A copper complex with 8 nuclei, in a field

An electron spin 1/2 has H = 40 Sᶻ + Σ A S·I (model values, MHz) with 1 × ¹H (I = 1/2, A = 20), 4 × ¹⁴N (I = 1, A = 4), 2 × ¹H (I = 1/2, A = 1) and 1 × ⁶³Cu (I = 3/2, A = −40). Bound the lowest energy E at M = Sᶻ + Σ Iᶻ = −11/2, 1/2 and 11/2.

Bounds are rounded outwards (lower ones down, upper ones up), and the pieces' minima and the coefficients in Hψ/ψ are rounded down. Gains and percentages come from the printed bounds.

A star of bonds has no sign problem, so by Perron–Frobenius each group's total spin K is maximal in the lowest state, K = (1/2, 4, 1, 3/2). Give each a piece A S·K + βSᶻ − μm, with m = Sᶻ + Kᶻ. These sum to H − μM if Σβ = 40 + 3μ, and then E ≥ μM + the sum of their minima. Their lower Breit–Rabi levels are −A/4 − μm − ½√(A²(K+½)² + 2Aβm + β²), or AK/2 ± β/2 − μm in the stretched states m = ±(K+½). With μ = 0, β = (33, 5, 2, 0) gives E ≥ −24.294 − 12.057 − 1.687 − 30.000 = −68.038 at every M.

Barta's bound is E ≥ min Hψ/ψ for any ψ > 0, with the off-diagonal elements made negative. View a group as 2K qubits with n up, and take ψ = Π zⁿ. To the diagonal energy, flip-flops add −Σ|A|z(2K − n)/2 with the electron up, and −Σ|A|n/(2z) with it down.

M = −11/2. The basis state Sᶻ = −1/2, Kᶻ = (1/2, −3, −1, −3/2) gives E ≤ −(40 + 20×1/2 − 4×3 − 1×1 + 40×3/2)/2 = −48.5. With μ = −4.5 the minima are:
  A = 20, β = 21.1, at m = 0: −5 − ½√(20² + 21.1²) ≥ −19.537
  A = 4, β = 24.3, at m = −9/2 (stretched): 8 − 12.15 − 20.25 ≥ −24.400
  A = 1, β = −3.38, at m = −1/2: −0.25 − 2.25 − ½√(1.5² + 3.38 + 3.38²) ≥ −4.565
  A = −40, β = −15.52, at m = −2 (stretched): −30 + 7.76 − 9 ≥ −31.240
So E ≥ −19.537 − 24.400 − 4.565 − 31.240 + 24.75 = −54.992. With z = (2.57, 0.807, 0.126, 0.817), Hψ/ψ is at least:
  electron up, Σn = 1: −51.258 + 35.7n₁ + 3.614n₂ + 0.563n₃ − 3.66n₄, least at (0, 0, 0, 1): −54.918
  electron down, Σn = 2: −36.5 − 13.892n₁ − 4.479n₂ − 4.469n₃ − 4.48n₄, least at (1, 0, 0, 1): −54.872
So E ≥ −54.918 by Barta. Diagonalizing 13 states certifies [−51.4785, −51.4784], with ⟨Kᶻ⟩ ≈ (0.38, −3.06, −1.00, −1.39).

M = 1/2. The basis state Sᶻ = −1/2, Kᶻ = (1/2, 3, −1, −3/2) gives E ≤ −(40 + 20×1/2 + 4×3 − 1×1 + 40×3/2)/2 = −60.5. With μ = −1 the minima are:
  A = 20, β = 26.5, at m = 0: −5 − ½√(20² + 26.5²) ≥ −21.601
  A = 4, β = 13.4, at m = 5/2: −1 + 2.5 − ½√(18² + 268 + 13.4²) ≥ −12.389
  A = 1, β = 1, at m = −3/2 (stretched): 0.5 − 0.5 − 1.5 ≥ −1.500
  A = −40, β = −3.9, at m = −1: 10 − 1 − ½√(80² − 312 + 3.9²) ≥ −30.062
So E ≥ −21.601 − 12.389 − 1.500 − 30.062 − 0.5 = −66.052. With z = (2.27, 2.45, 1, 1), Hψ/ψ is at least:
  electron up, Σn = 7: −86.4 + 32.7n₁ + 6.9n₂ + n₃, least at (0, 2, 2, 3): −70.6
  electron down, Σn = 8: −36.5 − 14.406n₁ − 2.817n₂ − n₃, least at (1, 7, 0, 0): −70.625
So E ≥ −70.625 by Barta. Diagonalizing 48 states certifies [−62.831, −62.830], with ⟨Kᶻ⟩ ≈ (0.45, 2.94, −0.99, −1.43).

M = 11/2. The basis state Sᶻ = −1/2, Kᶻ = (1/2, 4, 1, 1/2) gives E ≤ −(40 + 20×1/2 + 4×4 + 1×1 − 40×1/2)/2 = −23.5. With μ = 14 the minima are:
  A = 20, β = 13, at m = 0: −5 − ½√(20² + 13²) ≥ −16.927
  A = 4, β = −4, at m = 7/2: −1 − 49 − ½√(18² − 112 + 4²) ≥ −57.550
  A = 1, β = 13, at m = 1/2: −0.25 − 7 − ½√(1.5² + 13 + 13²) ≥ −14.037
  A = −40, β = 60, at m = 1: 10 − 14 − ½√(80² − 4800 + 60²) ≥ −40.056
So E ≥ −16.927 − 57.550 − 14.037 − 40.056 + 77 = −51.57. With z = (1.6, 12, 51, 2.3), Hψ/ψ is at least:
  electron up, Σn = 12: −360.5 + 26n₁ + 26n₂ + 26n₃ + 26n₄, least at (1, 8, 2, 1): −48.5
  electron down, Σn = 13: −36.5 − 16.25n₁ − 2.167n₂ − 0.51n₃ + 11.304n₄, least at (1, 8, 2, 2): −48.498
So E ≥ −48.5 by Barta. Diagonalizing 13 states certifies [−45.3215, −45.3214], with ⟨Kᶻ⟩ ≈ (0.41, 3.96, 1.00, 0.40).

Each bound's distance from the upper end of E's enclosure, relative to that end's gain below the basis state. The last two bounds optimize a log ψ that is quadratic in the n's:
M | gain | pieces | Barta | quadratic, lower | quadratic, upper
−11/2 | 2.9784 | 118% | 115% | −51.4785 (<0.01%) | −51.4784 (<0.01%)
1/2 | 2.33 | 138% | 335% | −63.18 (15%) | −62.798 (1.4%)
11/2 | 21.8214 | 29% | 15% | −45.3215 (<0.01%) | −45.3214 (<0.01%)